Comparing ten minima of two electrons on five charges 2/3

Two electrons move in the continuum around fixed charges 2/3, 2/3, 2/3, 2/3 and 2/3. In atomic units Ĥ has their kinetic energy and all Coulomb energies, including C/R among the centres. E(R) is the lowest level of the symmetry named:
(a) X(1), X(2), X(3), X(4) and X(5) lie on a line in that order, with spacing R: ¹Σg⁺ (totally symmetric) of D∞h
(b) X(1) and X(2) are the poles of a trigonal bipyramid with every edge R, and X(3), X(4) and X(5) go round its equator: ¹A₁′ of D3h
(c) X(2), X(3), X(4) and X(5) go round a square, at a distance R from X(1) at its centre: ¹A₁g of D4h
(d) X(1) is the apex of a square pyramid with every edge R, and X(2), X(3), X(4) and X(5) go round its base: ¹A₁ of C4v
(e) X(1), X(2), X(3), X(4) and X(5) go round a regular pentagon of side R: ¹A₁′ of D5h
(f) X(2), X(3), X(4) and X(5) form a regular tetrahedron, at a distance R from X(1) at its centre: ¹A₁ of Td
(g) The equilateral triangles X(1)–X(2)–X(3) and X(1)–X(4)–X(5), of side R, point in opposite directions from X(1), in one plane, with X(2) on the same side as X(4): ¹Ag of D2h
(h) The equilateral triangles X(1)–X(2)–X(3) and X(1)–X(4)–X(5), of side R, point in opposite directions from X(1), in perpendicular planes: ¹A₁ of D2d
(i) X(2), X(3), X(4) and X(5) follow each other at steps of 60° on a circle of radius R about X(1): ¹A₁ of C2v
(j) X(1), X(2), X(3), X(4) and X(5) form a planar zigzag with bonds R and angles of 120°: ¹A₁ of C2v
How do their minima over R compare?

Bounds are rounded outwards (lower ones down, upper ones up). Differences between minima and their percentages come from the printed bounds.

At sizes chosen from an uncertified scan of each curve, correlated Gaussians give upper bounds. Lower bounds come from Bazley's projection of the repulsion, or from Temple's inequality weighted by the inverse kinetic energy, with Bazley's bound on the next level of the same symmetry. Near each minimum:

curve | C | enclosures of E at sizes R
(a) | 4·(4/9)/1 + 3·(4/9)/2 + 2·(4/9)/3 + (4/9)/4 ≈ 2.852 | [−0.63135663, −0.63134767] at 2.267, [−0.6313758, −0.6313654] at 2.3, [−0.6313569, −0.6313466] at 2.313
(b) | 9·(4/9)/1 + (4/9)/1.633 ≈ 4.272 | [−0.73433691, −0.73433153] at 2.295, [−0.73434848, −0.73434271] at 2.3, [−0.73433845, −0.73433254] at 2.327
(c) | 4·(4/9)/1 + 4·(4/9)/1.414 + 2·(4/9)/2 ≈ 3.479 | [−0.71793138, −0.71792631] at 2.003, [−0.71793925, −0.71793440] at 2.01, [−0.71793360, −0.71792582] at 2.022
(d) | 8·(4/9)/1 + 2·(4/9)/1.414 ≈ 4.184 | [−0.72873270, −0.72872353] at 2.255, [−0.72874652, −0.72873772] at 2.27, [−0.72873143, −0.72872207] at 2.282
(e) | 5·(4/9)/1 + 5·(4/9)/1.618 ≈ 3.596 | [−0.67985290, −0.67985138] at 2.097, [−0.67985729, −0.67985572] at 2.1, [−0.67985437, −0.67985286] at 2.117
(f) | 4·(4/9)/1 + 6·(4/9)/1.633 ≈ 3.411 | [−0.7281155, −0.7280943] at 1.927, [−0.7281556, −0.7281342] at 1.95, [−0.7281241, −0.7280996] at 1.965
(g) | 6·(4/9)/1 + 2·(4/9)/1.732 + 2·(4/9)/2 ≈ 3.624 | [−0.69238284, −0.69237994] at 2.195, [−0.69238949, −0.69238617] at 2.2, [−0.69238249, −0.69238015] at 2.217
(h) | 6·(4/9)/1 + 4·(4/9)/1.871 ≈ 3.617 | [−0.6931601, −0.6931469] at 2.185, [−0.6931770, −0.6931657] at 2.2, [−0.6931598, −0.6931445] at 2.218
(i) | 7·(4/9)/1 + 2·(4/9)/1.732 + (4/9)/2 ≈ 3.847 | [−0.7049676, −0.7049489] at 2.225, [−0.7050000, −0.7049806] at 2.25, [−0.7049645, −0.7049449] at 2.268
(j) | 4·(4/9)/1 + 3·(4/9)/1.732 + 2·(4/9)/2.646 + (4/9)/3.464 ≈ 3.012 | [−0.6503360, −0.6503147] at 2.14, [−0.6503711, −0.6503498] at 2.16, [−0.6503372, −0.6503165] at 2.19

Scaling lengths by R turns R²Ĥ into a kinetic energy plus R times a fixed potential, so R²E is concave and lies above its chords. The chords through those sizes bound the minimum, and chords through further ones, which are not listed, show that E is higher in the rest of the range given. Where that range is open at one end or both, bounds without the electrons' repulsion cover what remains.

curve | sizes solved | range | R at the minimum | minimum | above (b)
(a) | 13 | all R | 2.267 to 2.313 | [−0.631400, −0.6313654] | [0.10294271, 0.1030033] (±0.029%)
(b) | 11 | all R | 2.295 to 2.327 | [−0.7343687, −0.73434271] | —
(c) | 12 | all R | 2.003 to 2.022 | [−0.7179431, −0.71793440] | [0.01639961, 0.01643430] (±0.11%)
(d) | 11 | all R | 2.255 to 2.282 | [−0.7287492, −0.72873772] | [0.00559351, 0.00563098] (±0.33%)
(e) | 13 | all R | 2.097 to 2.117 | [−0.6798670, −0.67985572] | [0.05447571, 0.05451298] (±0.034%)
(f) | 11 | all R | 1.927 to 1.965 | [−0.728166, −0.7281342] | [0.00617671, 0.0062345] (±0.47%)
(g) | 13 | all R | 2.195 to 2.217 | [−0.6923966, −0.69238617] | [0.04194611, 0.04198253] (±0.043%)
(h) | 12 | all R | 2.185 to 2.218 | [−0.693182, −0.6931657] | [0.04116071, 0.0412030] (±0.051%)
(i) | 11 | all R | 2.225 to 2.268 | [−0.705009, −0.7049806] | [0.02933371, 0.0293881] (±0.093%)
(j) | 13 | all R | 2.14 to 2.19 | [−0.650388, −0.6503498] | [0.08395471, 0.0840189] (±0.038%)

The minima are ordered (b) < (d) < (f) < (c) < (i) < (h) < (g) < (e) < (j) < (a). At R = 2.3, (b) is at least 0.00559351 below each of the others anywhere in its range. Nothing is proved about other shapes.